Effective mass along ∇z from the ground state's density, in an orthorhombic lattice with space group P222

In the infinite continuum, H = −∇² + (∇²√ρ)/√ρ has ground state √ρ, where

ρ = 1 − 0.08 C₁ − 0.25 C₂ − 0.15 C₃ + 0.5 C₄
C₁ = cos y
C₂ = cos x
C₃ = cos z
C₄ = sin x sin y sin z

The coordinates are the phases of the reciprocal basis vectors, in which ∇² = ∂x² + 0.75∂y² + 1.25∂z². For small k along ∇z the lowest band is φ|k|². Bound φ = m/m*, which is also a mean-field condensate's superfluid fraction at this density.

Bounds are rounded outwards (lower ones down, upper ones up). Percentages come from the printed numbers.

For periodic u, the state √ρ exp(iκ(z + u)) has energy κ²J, where J = ⟨ρ|∇(z + u)|²⟩ is a mean over the cell. The best u is exact to order κ², so φ = min J/1.25. Subdividing the cell proves 0.4 ≤ ρ ≤ 1.6, so φ ≥ 0.4. By Cauchy–Schwarz, any conserved current also gives a lower bound. A uniform one gives φ ≥ 1/⟨1/ρ⟩ ≥ 0.91, and straight streamlines (Leggett) the mean of each line's harmonic mean, φ ≥ 0.95. At fixed z, ρ averages to 1 − 0.15 cos z, so the best u(z) gives the harmonic mean of that, φ ≤ 0.989.

Any u has a residual r = ∇·ρ∇(z + u), and correcting it would lower J by exactly ⟨r (−∇·ρ∇)⁻¹ r⟩. Replacing ρ there by its extremes puts the minimum between J − R/0.4 and J − R/1.6, where R = ⟨r (−∇²)⁻¹ r⟩. These twelve waves are needed, with −∇²f = tf:

wave | t | mean square
f₁ = sin z | 1.25 | 1/2
f₂ = sin x sin y cos z | 3 | 1/8
f₃ = sin x sin y | 1.75 | 1/4
f₄ = cos y sin z | 2 | 1/4
f₅ = cos x sin z | 2.25 | 1/4
f₆ = sin 2z | 5 | 1/2
f₇ = sin x sin 2y cos z | 5.25 | 1/8
f₈ = sin 2x sin y cos z | 6 | 1/8
f₉ = sin x sin y cos 2z | 6.75 | 1/8
f₁₀ = cos 2y sin 2z | 8 | 1/4
f₁₁ = cos 2x sin 2z | 9 | 1/4
f₁₂ = cos 2x cos 2y sin 2z | 12 | 1/8

∇z·∇C₁ = 0, ∇z·∇C₂ = 0, ∇z·∇C₃ = −1.25 f₁ and ∇z·∇C₄ = 1.25 f₂. So u = 0 has r = 0.1875 f₁ + 0.625 f₂ and R = 0.1875²×(1/2)/1.25 + 0.625²×(1/8)/3 ≈ 0.03034, giving 0.939 ≤ φ ≤ 0.985, which gains nothing from below. Next vary u in f₁ and f₂.

−∇·(C₁∇f₁) = (5/4) f₄
−∇·(C₂∇f₁) = (5/4) f₅
−∇·(C₃∇f₁) = (5/4) f₆
−∇·(C₄∇f₁) = −(5/4) f₉
−∇·(C₁∇f₂) = (15/8) f₇
−∇·(C₂∇f₂) = 2 f₈
−∇·(C₃∇f₂) = (7/8) f₃ + (17/8) f₉
−∇·(C₄∇f₂) = (5/16) f₆ − (1/2) f₁₀ − (9/16) f₁₁ + (3/4) f₁₂

With coefficients c₁ and c₂, J = 1.25 − 0.1875 c₁ − 0.15625 c₂ + 0.625 c₁² + 0.375 c₂². Near its minimum, u = 0.15 f₁ + 0.21 f₂ has J ≈ 1.21966 and
r = −0.005 f₂ + 0.0275625 f₃ + 0.015 f₄ + 0.046875 f₅ − 0.0046875 f₆ + 0.0315 f₇ + 0.105 f₈ + 0.1606875 f₉ + 0.0525 f₁₀ + 0.0590625 f₁₁ − 0.07875 f₁₂.
Then R ≈ 0.00136 (its largest parts being 35% from f₉, 18% from f₅ and 17% from f₈), so 0.9730 ≤ φ ≤ 0.9751. The best u has the symmetry of ∇z·∇ρ, and all such waves up to a cutoff give:

symmetrized waves in u | J/1.25 ≤ | φ ≥ | φ ≤ | width/(1 − φ) | time
6 with t ≤ 3 | 0.9755 | 0.9734 | 0.9750 | 6.3% | 5 ms
14 with t ≤ 5.75 | 0.9754 | 0.9734 | 0.9750 | 6.3% | 1 ms
33 with t ≤ 9.75 | 0.97462 | 0.97441 | 0.97457 | 0.63% | 1 ms
75 with t ≤ 17 | 0.974531 | 0.974507 | 0.974525 | 0.071% | 6 ms
166 with t ≤ 29 | 0.97451971 | 0.97451853 | 0.97451941 | 0.0035% | 9 ms
367 with t ≤ 48.75 | 0.97451915 | 0.97451911 | 0.97451915 | 0.00016% | 27 ms

So 1.02614710 ≤ m*/m ≤ 1.02614715. Second order in ρ − 1 gives 1 − 0.03034/1.25, which is provably too high, by about 4.7% of 1 − φ. Along ∇x, φ lies in [0.9563, 0.9564], so that direction is heavier. Along ∇y, φ lies in [0.9885, 0.9886], so that direction is lighter.

Changing the modulation gives:

ρ | second order | certified φ
1 − 0.04 C₁ − 0.125 C₂ − 0.075 C₃ + 0.25 C₄ | 0.9939 | [0.9938, 0.9939]
1 − 0.25 C₂ − 0.15 C₃ + 0.5 C₄ | 0.9757 | [0.9745, 0.9746]
1 − 0.08 C₁ − 0.15 C₃ + 0.5 C₄ | 0.9757 | [0.9749, 0.9750]
1 − 0.08 C₁ − 0.25 C₂ + 0.5 C₄ | 0.9870 | [0.9864, 0.9865]
1 − 0.08 C₁ − 0.25 C₂ − 0.15 C₃ | 0.9888 | [0.9884, 0.9885]